Contact forces on a line: energy bounds for ABC with masses 1 : 1 : 2

Particles on a continuous line, at zero total momentum, have H = Σpᵢ²/2mᵢ − Σgᵢⱼ δ(xᵢ − xⱼ), with ħ = 1, masses m_A = 1, m_B = 1 and m_C = 2, and couplings g_AC = 0, g_BC = 1 and g_AB = 1, 2 or 5. Bound the bottom E of the spectrum of ABC, and test its stability.

Bounds given as decimals are rounded outwards (lower ones down, upper ones up), and decimal values of ε down. Percentages come from the printed numbers.

Pairs. If the kinetic energy is shared out as Σaᵢⱼpᵢⱼ², with pᵢⱼ conjugate to xᵢ − xⱼ, each attractive pair contributes at least −g²/4a. With μ the reduced mass, the naive a = 1/(4μ) drops the pairs' overall motion, and Hall and Post's a = (mᵢ + mⱼ)/(2μΣm) does not. Their optimized version also mixes spectators' momenta into each pᵢⱼ (particles are numbered alphabetically). Percentages are gaps to the best upper bound, relative to its size.
For g_AB = 1, the attractive pairs AB and BC get a = (1/2, 3/8) and E ≥ −1/2 − 2/3 = −7/6 (89%), or a = (1/2, 9/16) and E ≥ −1/2 − 4/9 = −17/18 (53%). With p₁₂ = (p₁ − p₂)/2 − (43/170)p₃ and p₂₃ = (p₂ − p₃)/2 + (5/52)p₁, the shares can be a = (0.88644, 0.69587), rounded down, and E ≥ −0.6413 (3.6%).
For g_AB = 2, the attractive pairs AB and BC get a = (1/2, 3/8) and E ≥ −2 − 2/3 = −8/3 (91%), or a = (1/2, 9/16) and E ≥ −2 − 4/9 = −22/9 (75%). With p₁₂ = (p₁ − p₂)/2 − (9/70)p₃ and p₂₃ = (p₂ − p₃)/2 + (31/114)p₁, the shares can be a = (0.9679, 0.6163), rounded down, and E ≥ −1.439 (2.9%).
For g_AB = 5, the attractive pairs AB and BC get a = (1/2, 3/8) and E ≥ −25/2 − 2/3 = −79/6 (97%), or a = (1/2, 9/16) and E ≥ −25/2 − 4/9 = −233/18 (93%). With p₁₂ = (p₁ − p₂)/2 − (1/30)p₃ and p₂₃ = (p₂ − p₃)/2 + (93/214)p₁, the shares can be a = (0.9977, 0.5296), rounded down, and E ≥ −6.737 (0.67%).

Orderings. Cut space into the orderings of the particles, and split each contact's g into shares y and y′ for the two orderings that meet there. In one ordering, give the particles numbers u that step up by y from left to right. Completing the squares |∂ᵢΨ + 2mᵢuᵢΨ|², with Σmu shifted to 0, absorbs those shares and leaves the energy ε = −2[Σmu² − (Σmu)²/Σm], so E ≥ min ε. One choice is y = g/2. Another is Barta's, 2mᵢuᵢ = −∂ᵢ ln ψ for ψ = exp(−Σκᵢⱼ|xᵢ − xⱼ|) with κ = μg, and then ε is ψ's local energy. Mirror images are counted together.
For g_AB = 1, κ = 1/2 (AB), 0 (AC) and 2/3 (BC).
ordering | ε for y = g/2 | 2mu from ψ | its ε
ABC | −11/8 | −1/2, −1/6, 2/3 | −1/4
ACB | −3/8 | −1/2, −2/3, 7/6 | −11/12
BAC | −3/8 | −7/6, 1/2, 2/3 | −11/12
Halving is limited by ABC, where u = (0, 1/2, 1) and E ≥ −2[9/4 − (5/2)²/4] = −11/8 (122%). Barta's choice is limited by ACB, and gives E ≥ −11/12 (48%).
For g_AB = 2, κ = 1 (AB), 0 (AC) and 2/3 (BC).
ordering | ε for y = g/2 | 2mu from ψ | its ε
ABC | −3 | −1, 1/3, 2/3 | −2/3
ACB | −3/8 | −1, −2/3, 5/3 | −2
BAC | −3/2 | −5/3, 1, 2/3 | −2
Halving is limited by ABC, where u = (0, 1, 3/2) and E ≥ −2[11/2 − 4²/4] = −3 (114%). Barta's choice is limited by ACB, and gives E ≥ −2 (43%).
For g_AB = 5, κ = 5/2 (AB), 0 (AC) and 2/3 (BC).
ordering | ε for y = g/2 | 2mu from ψ | its ε
ABC | −99/8 | −5/2, 11/6, 2/3 | −59/12
ACB | −3/8 | −5/2, −2/3, 19/6 | −33/4
BAC | −75/8 | −19/6, 5/2, 2/3 | −33/4
Halving is limited by ABC, where u = (0, 5/2, 3) and E ≥ −2[97/4 − (17/2)²/4] = −99/8 (85%). Barta's choice is limited by ACB, and gives E ≥ −33/4 (23%).

Best shares. Maximizing min ε, with y + y′ ≥ g at each contact, is a convex problem, whose solution is rounded here. The last column compares its multipliers with the orderings' probabilities in the best one-term trial state, each rounded so that they add up to 1. For g_AB = 1:
ordering | y | ε | probability
ABC | 0.3, 0.38 | −0.6518 | 0.342 / 0.438
ACB | 0.08, 0.62 | −0.6358 | 0.369 / 0.319
BAC | 0.7, −0.08 | −0.6358 | 0.289 / 0.243
So E ≥ −0.6518, and with six decimals in y, E ≥ −0.6413 (3.6%, 0.05 s).
For g_AB = 2:
ordering | y | ε | probability
ABC | 0.89, 0.13 | −1.454 | 0.354 / 0.424
ACB | 0.24, 0.87 | −1.431 | 0.284 / 0.237
BAC | 1.11, −0.24 | −1.431 | 0.362 / 0.339
So E ≥ −1.454, and with six decimals in y, E ≥ −1.439 (2.9%, 0.01 s).
For g_AB = 5:
ordering | y | ε | probability
ABC | 2.467, −0.666 | −6.731 | 0.413 / 0.449
ACB | 0.867, 1.666 | −6.736 | 0.160 / 0.132
BAC | 2.533, −0.867 | −6.736 | 0.427 / 0.419
So E ≥ −6.736, and with six decimals in y, E ≥ −6.734 (0.63%, 0.01 s).

Upper bounds. The state exp(−Σ c × gap between neighbours) is continuous if each rate c depends only on the two groups that the gap separates, and an ordering then has weight Π1/c, as does its mirror image.
For g_AB = 1, ψ has c = 1/2 (A|BC), 7/6 (B|AC) and 2/3 (C|AB), and the weighted mean of its ε gives E ≤ −7/12. Rates (0.61, 1.1, 0.8) give −0.6081, and a sum of six such terms gives −0.6188 (1.3 s).
For g_AB = 2, ψ has c = 1 (A|BC), 5/3 (B|AC) and 2/3 (C|AB), and the weighted mean of its ε gives E ≤ −4/3. Rates (1.2, 1.5, 0.84) give −1.380, and a sum of six such terms gives −1.399 (0.7 s).
For g_AB = 5, ψ has c = 5/2 (A|BC), 19/6 (B|AC) and 2/3 (C|AB), and the weighted mean of its ε gives E ≤ −79/12. Rates (2.8, 3, 0.88) give −6.670, and a sum of six such terms gives −6.692 (1.1 s).

Result. The same method bounds the fragments, whose energies are the break-up thresholds. For g_AB = 1, −0.6413 ≤ E ≤ −0.6188. The thresholds obey E(BC) ≥ −1/3, E(AB) ≥ −1/4 and E(AC) ≥ 0, so ABC is stable by at least 0.28. For g_AB = 2, −1.439 ≤ E ≤ −1.399. The thresholds obey E(AB) ≥ −1, E(BC) ≥ −1/3 and E(AC) ≥ 0, so ABC is stable by at least 0.39. For g_AB = 5, −6.734 ≤ E ≤ −6.692. The thresholds obey E(AB) ≥ −25/4, E(BC) ≥ −1/3 and E(AC) ≥ 0, so ABC is stable by at least 0.44.